Lower bounds from spin-reflection positivity for a star with 7 arms in the Hubbard model

The eight sites have one orbital each, and the seven bonds are 1–2, 1–3, 1–4, 1–5, 1–6, 1–7 and 1–8. The Hamiltonian is H = −t Σ hᵢⱼ + U Σ nᵢ↑nᵢ↓, where hᵢⱼ = Σσ (c†ᵢσ cⱼσ + h.c.) hops along a bond. Here t = 1 and U = 12, so energies are in units of t.

E(M) is the lowest energy of this finite lattice model with eight electrons and Sᶻ = M, that is, with total spin at least M. We certify these energies and the spin gap.

Bounds are rounded outwards (lower ones down, upper ones up), unless marked ≈. Differences and percentages come from the printed numbers.

Sites 2, 3, 4, 5, 6, 7 and 8 form one sublattice, against one in the other, and we start from half the difference, M = 3. Exchange particles and holes for the down spins, with a sign on one sublattice. A state becomes an 8×8 matrix W, indexed by the occupations a of seven up electrons and b of seven down holes. H acts as L(W) = TW + WT + D∘W, where T is the spinless hopping, ∘ multiplies entries, and D(a, b) = 84 − 12a·b. The cross term is minus a Gram matrix.

Replacing a Hermitian W by |W| can't raise that term and changes no other, so some lowest state has W₀ ⪰ 0 (Lieb). If W ≻ 0 and L(W) ⪰ eW, then E(3) tr(W₀W) = tr(W₀L(W)) ≥ e tr(W₀W). This matrix form of Barta's bound needs only 8×8 factorizations for 64 amplitudes. The one-electron levels are ±2.646 and 0 (six times). W = 1 has L(W) = 2T, so the lowest seven give e ≈ 2×(−2.646) = −5.292. The best determinant found gives −1.14207 and a converged Lanczos vector −1.29150. Errors below are measured from the latter, as shares of the correlation energy between the two, 0.14943.

The matrix exp(−βT) is a projected spin-density-wave state, and multiplying its entries by exp(−gD), a Gutzwiller factor, keeps it positive. With tr W² = 1 and δ = 10⁻⁷ added to the diagonal, the largest e and the Rayleigh quotient bracket E(3) (a dash is below −100):

β | g = 0 | g = 0.05 | g = 0.1 | g = 0.2 | g = 0.3
0.07 | [−3.4, −0.39] | [−4.2, −0.2] | [−4.7, −0.1] | [−5.1, 0.0] | [−5.3, 0.0]
0.15 | [−2.00, −0.60] | [−3.1, −0.45] | [−4.0, −0.2] | [−4.9, 0.0] | [−5.2, 0.0]
0.2 | [−4.9, −0.63] | [−2.5, −0.55] | [−3.6, −0.36] | [−4.8, −0.1] | [−5.2, 0.0]
0.4 | [−30, 0.0] | [−3.4, −0.77] | [−2.28, −0.68] | [−4.3, −0.2] | [−5.1, 0.0]
0.7 | [–, 1.5] | [−7.5, −0.54] | [−1.58, −1.01] | [−3.8, −0.51] | [−5.2, −0.1]
1.5 | [–, 3.1] | [−9.5, 0.4] | [−3.8, −1.01] | [−3.4, −0.74] | [−5.8, −0.2]

The best lower bound here, at β = 0.7 and g = 0.1, errs by 193%, and the best upper bound, at β = 1.5 and g = 0.1, by 188%.

After 4 Lanczos steps, W's eigenvalues begin 0.950, 0.138, 0.114, 0.114 and 0.114. With δ = 10⁻⁷ it proves −1.29151 ≤ E(3) ≤ −1.29150, in <0.01 s. Other sectors go the same way.

M | size of W | free electrons | E(M) ≥ | E(M) ≤ | E(M) − E(M − 1)
0 | 70 | −5.292 | −1.2916 | −1.2915 | –
1 | 56 | −5.292 | −1.2916 | −1.2915 | [−0.0001, 0.0001]
2 | 28 | −5.292 | −1.2916 | −1.2915 | [−0.0001, 0.0001]
3 | 8 | −5.292 | −1.2916 | −1.2915 | [−0.0001, 0.0001]
4 | 1 | 0.000 | 0.0000 | 0.0000 | [1.2915, 1.2916]

So E(3) belongs to a septet, no state lies more than 0.0001 below it, and the lowest state of higher spin is 1.2915 to 1.2916 above it, against 5.292 for free electrons.